Stretching zero-point energy of 1,1-dichloro-1,2,2-trifluoroethane

Consider the 7 bonds of 1,1-dichloro-1,2,2-trifluoroethane (SMILES FC(F)C(F)(Cl)Cl), with the dihedral F–C–C–H near 180°, leaving out all other motion: 1 and 2 are C–Cl (1.786 Å, a = 1.72 Å⁻¹); 3 is C–C (1.547 Å, a = 1.81 Å⁻¹); 4 and 5 are C–F (1.347 Å, a = 2.08 Å⁻¹); 6 is C–F (1.339 Å, a = 2.14 Å⁻¹); 7 is C–H (1.103 Å, a = 1.93 Å⁻¹). With Δrᵢ a bond's extension and aᵢ its Morse parameter, let xᵢ = aᵢΔrᵢ ∈ ℝ, pᵢ = −i∂/∂xᵢ and yᵢ = 1 − exp(−xᵢ). Wilson's kinetic matrix and B3LYP/def2-SVP force constants, rounded and without couplings under 0.4%, give symmetric matrices g and f. In cm⁻¹, H = p·gp + y·fy, with

p·gp = 5.58(p₁² + p₂²) + 9.2p₃² + 9.92(p₄² + p₅²) + 10.5p₆² + 67.5p₇² − 2.9(p₁p₂ + p₁p₃ + p₂p₃) − 3.4(p₁p₆ + p₂p₆ + p₃p₄ + p₃p₅ + p₃p₇) − 3.6p₃p₆ − 3.8p₄p₅ − 3.9(p₄p₇ + p₅p₇),
y·fy = 26600(y₁² + y₂²) + 31900y₃² + 37400(y₄² + y₅²) + 34800y₆² + 35800y₇² + 7800y₁y₂ + 3000(y₁y₃ + y₂y₃) + 580(y₁y₄ + y₂y₅) + 670(y₁y₅ + y₂y₄) + 8400(y₁y₆ + y₂y₆) + 5100(y₃y₄ + y₃y₅) + 3600y₃y₆ + 530y₃y₇ + 9500y₄y₅ + 720(y₄y₆ + y₅y₆) + 2600(y₄y₇ + y₅y₇).

Bound its lowest eigenvalue E. All claims are about this model, not about experiment.

Bounds, including any figure marked "at least", are rounded outwards (lower ones down, upper ones up); within lower bounds, ε and d·η/2 are rounded up. The percentages below come from the printed numbers.

Uncoupled, each bond would be a Morse oscillator with energy √(gᵢᵢfᵢᵢ) − gᵢᵢ/4, in all 2·383.869 + 539.438 + 2·606.624 + 601.858 + 1537.635 = 4659.917. Since |2gᵢⱼpᵢpⱼ| ≤ ε(gᵢᵢpᵢ² + gⱼⱼpⱼ²) for ε = |gᵢⱼ|/√(gᵢᵢgⱼⱼ), and likewise for f, paying for the cross terms leaves the shares (0.314, 0.314, −0.015, 0.554, 0.554, 0.37, 0.779) of the gᵢᵢ and (0.641, 0.641, 0.685, 0.731, 0.731, 0.647, 0.92) of the fᵢᵢ. With a share that is negative, this way of separating the bonds gives no useful bound.

Completing a square with any vector field F(x) gives p·gp ≥ div F − F·g⁻¹F. Take F = N(y − η) for a matrix N with diagonal d, so that div F = Σdᵢ(1 − yᵢ), and put η = f⁻¹d/2. What remains is a quadratic form, and

E ≥ tr N − d·η/2 whenever f − Nᵀg⁻¹N ⪰ 0.

For N = diag(226.1, 226.1, 265.1, 478.2, 478.2, 413.8, 1437.9) that matrix has the pivots 13900, 13800, 19400, 10800, 10200, 8470, 1.70, and E ≥ 3525.4 − 18.51. The choice N = √(gf) makes the matrix vanish. Its trace is half the sum of the harmonic frequencies 562.3, 798.9, 987.9, 1170.0, 1242.5, 1248.7, 3106.3, which before their rounding is at least 4558.26. It has d = (358.26, 358.26, 514.91, 593.92, 593.92, 586.50, 1552.50) and η = (0.00450, 0.00450, 0.00614, 0.00589, 0.00589, 0.00690, 0.0212), whose unrounded values give d·η/2 ≤ 25.19.

From above, take the product of exp(−bᵢ(1 − mᵢ)xᵢ + bᵢyᵢ), with b = (69.04, 69.04, 58.88, 61.4, 61.4, 57.57, 23.03) and means ⟨y⟩ = m = (0.0049, 0.0049, 0.00649, 0.00605, 0.00605, 0.00704, 0.0212). Its energy is 2318.75 (kinetic) + 2318.85 (variances) + 25.92 (m·fm). Ritz's method multiplies it by polynomials in y. Each distance below is to the best opposite bound, 4533.07 or 4533.58, relative to the anharmonic correction 25.19.

method | bound | distance | time
N diagonal | ≥ 3506.89 | 4080% | 40 ms
N on bonds that meet (31 entries) | ≥ 4521.7 | 47% | 50 ms
N full (49 entries) | ≥ 4533.07 | 2.0% | 40 ms
degree 0 (1 function) | ≤ 4663.6 | 518% | 50 ms
degree 2 (36 functions) | ≤ 4550.3 | 68% | 60 ms
degree 4 (330 functions) | ≤ 4536.0 | 12% | 80 ms
degree 6 (1716 functions) | ≤ 4533.91 | 3.3% | 100 ms
degree 8 (6435 functions) | ≤ 4533.58 | 2.0% | 400 ms

So 4533.07 ≤ E ≤ 4533.58 for 1,1-dichloro-1,2,2-trifluoroethane, and the uncoupled value is too high by at least 120.

Forcing some entries of N to zero, and maximizing its trace again, shows what the 5 kinds of pair with the largest |NᵢⱼNⱼᵢ| are worth; the loss is the fall in the lower bound. Couplings are relative to the geometric mean of the diagonal, and the correlation of the y's is the Ritz state's.

pairs | bonds | in g | in f | correlation | loss
(1,3) (2,3) | C–Cl, C–C | −0.202 | 0.051 | −0.133 | 130
(3,6) | C–C, C–F | −0.183 | 0.054 | −0.116 | 83
(1,2) | C–Cl, C–Cl | −0.260 | 0.147 | −0.214 | 71
(3,4) (3,5) | C–C, C–F | −0.178 | 0.074 | −0.126 | 99
(4,5) | C–F, C–F | −0.192 | 0.127 | −0.159 | 50

For other masses, recalculate the full N, and the Ritz value at degree 8 with b and m adapted to the new g. A deuteron on bond 7 makes g₇₇ = 36.37 and 4122.91 ≤ E ≤ 4123.43.

Gaps and ratios use the printed bounds unless stated. Intermediate decimals and uncertified values are each rounded from full precision. The final lower bound is that of the full N, kept to eight decimals.